Is there a gap in a qutrit chain with the moves 01 ↔ 11, 02 ↔ 22 and 12 ↔ 20?

Each site of an infinite chain has the states |0⟩, |1⟩, |2⟩, and H = Σhᵢ, where hᵢ acts on 2 consecutive sites as P₁ + P₂ + P₃ + P₄, with orthogonal projectors on
P₁: 2|01⟩ − 3|11⟩
P₂: 2|02⟩ − 3|22⟩
P₃: |12⟩ − 2|20⟩
P₄: |10⟩
Bound Δ, the infimum of the positive spectrum over all finite defects and domain walls between zero-energy states.

All bounds are rounded outwards (lower ones down, upper ones up). The percentage width comes from the printed bounds, as does the percentage after “at least”, which is rounded down.

Up to period 3, the repeating pattern on which no term acts is 0.

Upper bounds. H maps a finite defect in such patterns only to other shapes and positions of it, and any positive level among these is at least Δ (z is the Bloch phase per step, tried at ±1). A search of hundreds of defects for low levels gave this example:
- …000 21012 000… reaches more than 1000 shapes. Keeping 3, 10, 40, 200, 1000 of them, always adding the narrowest neighbour (widths up to 5, 5, 5, 6, 8), and minimizing ⟨H²⟩/⟨H⟩, which ignores zero modes, gives Δ ≤ 1.90, 0.689, 0.450, 0.385, 0.383, the last at z = 1.

On 3 sites, h₁+h₂ splits the strings on which it acts into connected classes:
001 011 101 111: [[4,−6,0,0], [−6,13,0,−6], [0,0,17,−6], [0,−6,−6,18]]/13, characteristic polynomial 2197x⁴ − 8788x³ + 10985x² − 4394x + 144, eigenvalues 0.0359, 0.734, 1.27, 1.96
002 022 102 122 202 222: [[20,−30,0,0,0,0], [−30,65,0,0,0,−30], [0,0,85,−30,0,0], [0,0,−30,58,−26,0], [0,0,0,−26,72,−30], [0,−30,0,0,−30,90]]/65, eigenvalues 0.0324, 0.363, 0.794, 1.21, …
010 110: [[17,−6], [−6,22]]/13, eigenvalues 1, 2
012 020 112 120 200 212 220: [[33,−26,−30,0,0,0,0], [−26,72,0,0,0,0,−30], [−30,0,58,−26,0,0,0], [0,0,−26,65,−26,0,0], [0,0,0,−26,52,0,0], [0,0,0,0,0,13,−26], [0,−30,0,0,0,−26,97]]/65, eigenvalues 0, 0.0914, 0.440, 0.855, 1.15, …
021 221: [[4,−6], [−6,9]]/13, eigenvalues 0, 1
100 (and 1 more with this spectrum): 1
121 201 211: [[13,−26,0], [−26,72,−30], [0,−30,45]]/65, characteristic polynomial x(65x² − 130x + 49), eigenvalues 0, (65 − 4√65)/65, (65 + 4√65)/65

Lower bounds. Let εₘ be the least nonzero level of m consecutive terms with open ends. Terms more than 1 apart commute, so their products are ≥ 0, and ‖h‖ ≤ 1. Squaring the block and adding its translates, as Knabe did, then gives Δ ≥ (mεₘ − 1)/(m − 1), which no length below makes positive. More flexibly, a semidefinite program makes Σᵢⱼhᵢhⱼ/(m − |i − j|) − γΣhᵢ/m + Y⊗1 − 1⊗Y ≥ 0 on the block, where Y acts on the excited states of m − 1 terms, within each class of strings that they connect. Over all translates Y cancels and only distant products are missing, so H² ≥ γH and Δ ≥ γ.
m | largest matrix | εₘ ≥ | in the class of | unknowns in Y | γ | seconds
2 | 7 | 0.0324 | 002 | 4 | fails (≈ −0.90) | 0.02
3 | 22 | 0.000553 | 0121 | 61 | fails (≈ −0.089) | 0.04
4 | 67 | 0.0274 | 00121 | 596 | 0.238 | 0.3
5 | 202 | 0.0405 | 000021 | 5370 | 0.319 | 22

What mattered at m = 4. Each version of that inequality is limited by a worst block state (uncertified), whose products at distance 0, 1, … add up to about the best γ, in units of its energy. With Y = 0 it has 37, 52, 10, 1% of its energy on successive terms, whereas Y forces equal shares.
version | % of its energy in the leading parts of h | products by distance | γ
Y = 0 | P₁: 49, P₂: 25, P₃: 14, P₄: 12 | 1.000, −1.352, 0.098, 0.004 | none
no products beyond distance 1 | P₂: 41, P₃: 39, P₄: 10, P₁: 10 | 1.000, −1.050 | none
full | P₂: 50, P₃: 35, P₄: 11, P₁: 4 | 1.000, −0.950, 0.168, 0.021 | 0.238

So 0.319 ≤ Δ ≤ 0.383, a width of 17% of the upper bound. The level ε₅ ≤ 0.0406, with 1, 10, 52, 37, ≈0% of its energy on successive terms, lies at least 87% below Δ: the ends put it inside the bulk gap.